Order of two Bloch levels at S in an orthorhombic lattice with space group Pmmn

A particle in the infinite continuum has H = −∇² + V, with

V = 0.3 C₁ + 0.4 C₂ + 0.2 C₃
C₁ = cos z
C₂ = sin x sin y
C₃ = sin y sin z

The coordinates are the phases bᵢ·r of the cell's reciprocal basis, so ∇² = ∂x² + 1.5∂y² + 2∂z², with energies in units of ħ²b₁²/2m. Reciprocal vectors G = (h, j, l) have integer entries, and |G|² = h² + 1.5j² + 2l².

At Bloch vector k = (1/2, 1/2, 0), sector A is odd under (x, y, z) → (−x + π, y, z) and (x, −y + π, z). Sector B is even under (x, −y + π, z), and odd under (−x + π, y, z). Bound their lowest levels, E_A and E_B, and Δ = E_B − E_A.

Bounds and percentage ranges are rounded outwards (lower limits down, upper ones up), and each term in a sum's upper bound is rounded up. Percentages, and bounds on Δ for this V, come from the printed numbers.

Term by term V ≥ −(0.3×1 + 0.4×1 + 0.2×1) = −0.9, and subdividing the cell proves V ≥ v = −0.761.

Sector A has symmetrized waves of kinetic energy 0.625, 2.625, 2.625, …, of which seven are needed.

function | kinetic energy t | mean square
f₁ = sin(x/2 + y/2) − cos(x/2 − y/2) | 0.625 | 1
f₂ = cos(3x/2 + y/2) + sin(3x/2 − y/2) | 2.625 | 1
f₃ = sin(x/2 + y/2) sin z − cos(x/2 − y/2) sin z | 2.625 | 1/2
f₄ = sin(x/2 + y/2) cos z − cos(x/2 − y/2) cos z | 2.625 | 1/2
f₅ = cos(x/2 + 3y/2) − sin(x/2 − 3y/2) | 3.625 | 1
f₆ = sin(3x/2 + 3y/2) + cos(3x/2 − 3y/2) | 5.625 | 1
f₇ = cos(x/2 + 3y/2) sin z − sin(x/2 − 3y/2) sin z | 5.625 | 1/2

C₁f₁ = f₄
C₂f₁ = (1/4) f₁ + (1/4) f₂ + (1/4) f₅ − (1/4) f₆
C₃f₁ = −(1/2) f₃ − (1/2) f₇
Vf₁ = 0.1 f₁ + 0.1 f₂ − 0.1 f₃ + 0.3 f₄ + 0.1 f₅ − 0.1 f₆ − 0.1 f₇

So f₁ has energy θ = 0.625 + 0.1 = 0.725, and squared couplings (after normalization) w₂ = 0.1² = 0.01, w₃ = 0.1²/2 = 0.005, w₄ = 0.3²/2 = 0.045, w₅ = 0.1² = 0.01, w₆ = 0.1² = 0.01 and w₇ = 0.1²/2 = 0.005. Orthogonal to f₁, H ≥ t + v ≥ 2.625 − 0.761 = 1.864. By the Schur complement, any E below 1.864 with Σ w/(t + v − E) ≤ θ − E is a lower bound. At E = 0.666 the sum is 0.06/1.198 + 0.01/2.198 + 0.015/4.198 ≤ 0.0501 + 0.0046 + 0.0036 = 0.0583, and θ − E = 0.059, so E_A ≥ 0.666. Temple's inequality, with variance Σw = 0.085 and the second level at least 1.864, gives 0.725 − 0.085/1.139 ≥ 0.650. V averages 0.1 in f₄, so f₁ + u f₄ has energy (0.725 + 0.3 u + 1.3625 u²)/(1 + 0.5 u²), and u = −0.15 gives E_A ≤ 0.703.

Sector B starts at t = 0.625, 2.625, 2.625, …, of which seven are needed.

function | t | mean square
g₁ = cos(x/2 + y/2) − sin(x/2 − y/2) | 0.625 | 1
g₂ = sin(3x/2 + y/2) + cos(3x/2 − y/2) | 2.625 | 1
g₃ = cos(x/2 + y/2) cos z − sin(x/2 − y/2) cos z | 2.625 | 1/2
g₄ = cos(x/2 + y/2) sin z − sin(x/2 − y/2) sin z | 2.625 | 1/2
g₅ = sin(x/2 + 3y/2) − cos(x/2 − 3y/2) | 3.625 | 1
g₆ = cos(3x/2 + 3y/2) + sin(3x/2 − 3y/2) | 5.625 | 1
g₇ = sin(x/2 + 3y/2) sin z − cos(x/2 − 3y/2) sin z | 5.625 | 1/2

C₁g₁ = g₃
C₂g₁ = −(1/4) g₁ + (1/4) g₂ − (1/4) g₅ − (1/4) g₆
C₃g₁ = (1/2) g₄ + (1/2) g₇
Vg₁ = −0.1 g₁ + 0.1 g₂ + 0.3 g₃ + 0.1 g₄ − 0.1 g₅ − 0.1 g₆ + 0.1 g₇

Here θ = 0.625 − 0.1 = 0.525, and w₂ = 0.1² = 0.01, w₃ = 0.3²/2 = 0.045, w₄ = 0.1²/2 = 0.005, w₅ = 0.1² = 0.01, w₆ = 0.1² = 0.01 and w₇ = 0.1²/2 = 0.005. E must stay below 2.625 − 0.761 = 1.864. At E = 0.474 the sum is 0.06/1.39 + 0.01/2.39 + 0.015/4.39 ≤ 0.0432 + 0.0042 + 0.0035 = 0.0509, and θ − E = 0.051, so E_B ≥ 0.474. Temple's inequality, with variance Σw = 0.085, gives 0.525 − 0.085/1.339 ≥ 0.461. V averages −0.1 in g₃, so g₁ + u g₃ has energy (0.525 + 0.3 u + 1.2625 u²)/(1 + 0.5 u²), and u = −0.15 gives E_B ≤ 0.503.

So far −0.229 ≤ Δ ≤ −0.163, which already puts B lower. Now let P project on a sector's n functions of least kinetic energy, listed above or not. Ritz's upper bound ignores the rest. Schur's lower bound keeps the couplings to them, but lowers V to −0.761 among them. Aronszajn's lowers W = V + 0.761 ≥ 0 to WP(PWP)⁻¹PW, and also bounds the second level, which Temple's inequality needs.

sector | n | Ritz (upper) | Schur | Aronszajn | Temple | (upper − best lower)/splitting | time
A | 1 | 0.725 | 0.666 | 0.670 | 0.650 | 27% | 3 ms
A | 4 | 0.6952 | 0.6876 | 0.6877 | 0.6823 | 3.7% | 3 ms
A | 10 | 0.68923 | 0.68911 | 0.68911 | 0.68882 | 0.060% | 4 ms
A | 28 | 0.6891253 | 0.6891241 | 0.6891242 | 0.6891182 | 0.00055% | 5 ms
B | 1 | 0.525 | 0.474 | 0.477 | 0.461 | 24% | 4 ms
B | 4 | 0.4957 | 0.4871 | 0.4873 | 0.4818 | 4.2% | 3 ms
B | 10 | 0.48888 | 0.48877 | 0.48877 | 0.48850 | 0.055% | 4 ms
B | 28 | 0.4887828 | 0.4887817 | 0.4887817 | 0.4887761 | 0.00055% | 5 ms

Hence −0.2003436 ≤ Δ ≤ −0.2003414, and B is lower. Among all the levels at this k (uncertified), E_A is shared by bands 3 and 4 and E_B is shared by bands 1 and 2.

First-order perturbation theory gives Δ = −0.2. Second order gives 0.725 − 0.06/2 − 0.01/3 − 0.015/5 ≈ 0.688667 for A, which is provably too low, by about 0.23% of |Δ|. For B it gives 0.525 − 0.06/2 − 0.01/3 − 0.015/5 ≈ 0.488667, which is provably too low, by 0.057% to 0.058% of |Δ|.

With λV in place of V, second order predicts Δ ≈ −0.2 λ.

λ | predicted | certified Δ
−1 | 0.200 | [0.200, 0.201]
0.25 | −0.0500 | [−0.0501, −0.0500]
0.5 | −0.100 | [−0.101, −0.100]
1 | −0.200 | [−0.201, −0.200]
2 | −0.400 | [−0.403, −0.402]
4 | −0.800 | [−0.813, −0.812]